Delsarte–Yudin and Cohn–Woo three-point bounds for 30 particles on the sphere S¹³ with the Gaussian core exp(−r²)

N = 30 classical particles lie on the unit sphere in ℝ¹⁴, and r is the chord between two. The energy E sums exp(−r²) over all 435 pairs, and E₀ is its minimum.

Bounds are rounded outwards (lower ones down, upper ones up). The percentages that pairs and triples leave or close come from the printed bounds.

With t = x·y = 1 − r²/2, a pair has f(t) = exp(2t − 2). The zonal polynomials of S¹³ are P₁ = t, P₂ = (14t² − 1)/13, P₃ = (16t³ − 3t)/13, P₄ = (96t⁴ − 32t² + 1)/65, … By the addition theorem, each structure factor S_k = 1 + (1/15) Σ_pairs P_k(t) is a sum of squares. For h = Σ c_k P_k,
E = 450 c₀ − 15 h(1) + Σ_pairs (f − h) + 15 Σ_(k≥1) c_k S_k,
so E₀ ≥ 450 c₀ − 15 h(1) if h ≤ f and c₁, c₂, … ≥ 0.

Where should h touch f? The uniform moments are ⟨t^j⟩ = 0, 1/14, 0, 3/224, … If S₁ to S_m vanished, a particle's 29 partners would have Σ t^j = 30⟨t^j⟩ − 1 = −1, 8/7, −1, −67/112, … up to j = m. Rule m, the Gauss or Radau quadrature for these sums, puts w partners at each root t of a polynomial. As f's derivatives are nonnegative, its Hermite interpolant there is an h ≤ f. Each has c_k ≥ 0, and proves E₀ ≥ 15 Σ w f. The last column is the rule's own 1 + Σ w P_(m+1)(t), which no real configuration can make negative. All entries are calculated from the unrounded t and w.
m | polynomial | t (w) | f(t) | lower bound | S_(m+1)
1 | 29t + 1 | −1/29 (29) | 0.1263 | 54.94 | −1.2
2 | (t + 1)(196t − 1) | −1 (1.14), 0.005 (27.86) | 0.01832, 0.1367 | 57.446 | −0.17
3 | 105t² + 91t − 1 | −0.878 (1.48), 0.011 (27.52) | 0.02340, 0.1383 | 57.6118 | 2.2
At m = 4, the rule has a root outside (−1, 1). Rule 3 has S₅ = 0.42, S₆ = 1.3, S₇ = 0.66, S₈ = 1.3, S₉ = 0.85, and nothing negative up to k = 16, so by duality those degrees add nothing.

For an explicit h of degree 3, round the nodes to −0.9, −0.9, 0, 0 (doubled where h is tangent). Calculated unrounded and shown to 6 decimals, f's divided differences are
order 0: 0.022371, 0.022371, 0.135335, 0.135335
order 1: 0.044742, 0.125516, 0.270671
order 2: 0.08975, 0.161283
order 3: 0.079481
h = 0.022371 + 0.044742(t + 0.9) + 0.08975(t + 0.9)² + 0.079481(t + 0.9)²t
= 0.135335 + 0.270671t + 0.232816t² + 0.079481t³
= 0.151965 + 0.285573 P₁ + 0.216186 P₂ + 0.064579 P₃.
Here f − h = (t + 0.9)²t² f⁽⁴⁾(ξ)/24 ≥ 0, h(1) = 0.718303 and E₀ ≥ 57.609.

Could real particles follow rule 3? Call its shells A, B. The polynomials ℓ_a = Σ ℓ_ak P_k that are 1 on shell a and 0 on the others are 0.0122 − 1.1257 P₁, 0.9878 + 1.1257 P₁. Sums of their products would be uniform averages, so a pair in shell c, at t, would carry 30 Σ ℓ_ak ℓ_bk P_k(t)/n_k − ℓ_a(1)δ_bc − ℓ_b(1)δ_ac triangles with the other sides a and b, where n_k = 1, 14 counts harmonics. The table uses the unrounded t and ℓ.
ab on c | Gram determinant | count
AA on A | −2.662 | −0.151
AB on A | −0.523 | 0.631
BB on A | 0.23 | 26.889
AA on B | −0.523 | 0.034
AB on B | 0.23 | 1.446
BB on B | 1 | 25.074
The count is negative for AA on A. The count is positive, although a negative determinant forbids the triangle, for AB on A and AA on B. About one particle, each of its B partners would see others at azimuthal cosines −0.878 (×1.446), 0.011 (×25.074), so (from the unrounded values) their structure factors on S¹² would start 0, 0, 0.03, 2.18, 0.45, 1.29.

For three distinct particles x, y, z let u = x·y, v = x·z, p = y·z − uv and q = (1 − u²)(1 − v²). The zonal polynomials of the azimuths about x become Q₀ = 1, Q₁ = p, Q₂ = (13p² − q)/12, Q₃ = (5p³ − pq)/4, Q₄ = (85p⁴ − 30p²q + q²)/56, Q₅ = (323p⁵ − 170p³q + 15pq²)/168, … Averaged over triples, M_k[i, j] = 28⟨u^i v^j Q_k⟩ + ⟨u^(i+j) (1 − u²)^k⟩ is positive semidefinite, by the same addition theorem, and the Gram determinant requires q ≥ p². A semidefinite program adds this up to total degree D, and interval arithmetic verifies its bound.
D | moments | nearest shells t (w) with w > 0.06, uncertified | lower bound | seconds
6 | 22 | −1 (0.5), −0.79 (1), 0.01 (27.5) | 57.6390 | 0.3
8 | 40 | −1 (0.7), −0.82 (0.6), −0.02 (19.9), 0.08 (7.8) | 57.6855 | 0.2
10 | 66 | −1 (0.7), −0.81 (0.5), −0.43 (0.1), −0.0005 (26.9), 0.27 (0.7) | 57.69243 | 0.5
12 | 101 | −1 (0.7), −0.81 (0.6), 0 (27.1), 0.31 (0.6) | 57.69269 | 5.5
14 | 146 | −1 (0.7), −0.81 (0.6), 0 (27.1), 0.31 (0.6) | no gain | 9.9
16 | 203 | −1 (0.7), −0.81 (0.6), 0 (27.1), 0.31 (0.6) | no gain | 12

The best of 1000 numerical descents has, numerically, the same distances around every particle. Its pairs lie at t = −1 (×15), −1/14 (×210), 1/14 (×210), where f = 0.01832, 0.1173, 0.1561. Its verified energy gives 57.69269 ≤ E₀ ≤ 57.69655. Random positions average 67.83, so the correlation energy (the amount that the upper bound saves) is 10.13. Pairs alone leave 0.84% of the correlation energy. Triples close 32.1% of that at D = 6, 87.0% at D = 8, 95.1% at D = 10, 95.4% at D = 12, 95.4% at D = 14 and 95.4% at D = 16, leaving 0.038%.

At D = 8 the gain over pairs (uncertified) falls to 92% without q ≥ p², 68% without M₀, 31% without M₁ and 49% without M₂. It stays above 95% without any one of M₃ and M₄. At D = 12, S₁ to S₅ are 0, 0.0037, 0, 2.3, 0.17 in the relaxed optimum (where 0 means under 10⁻⁴) and 0, 0, 0, 2.4, 0 in the trial. On the trial, the certificate's slack comes from pairs off the contacts (49%), penalized triangles (33%), M₀ (17%) and smaller terms (1%). No pair's slack can exceed the gap, so interval bounds on it show that a ground state has every r ≥ 0.93.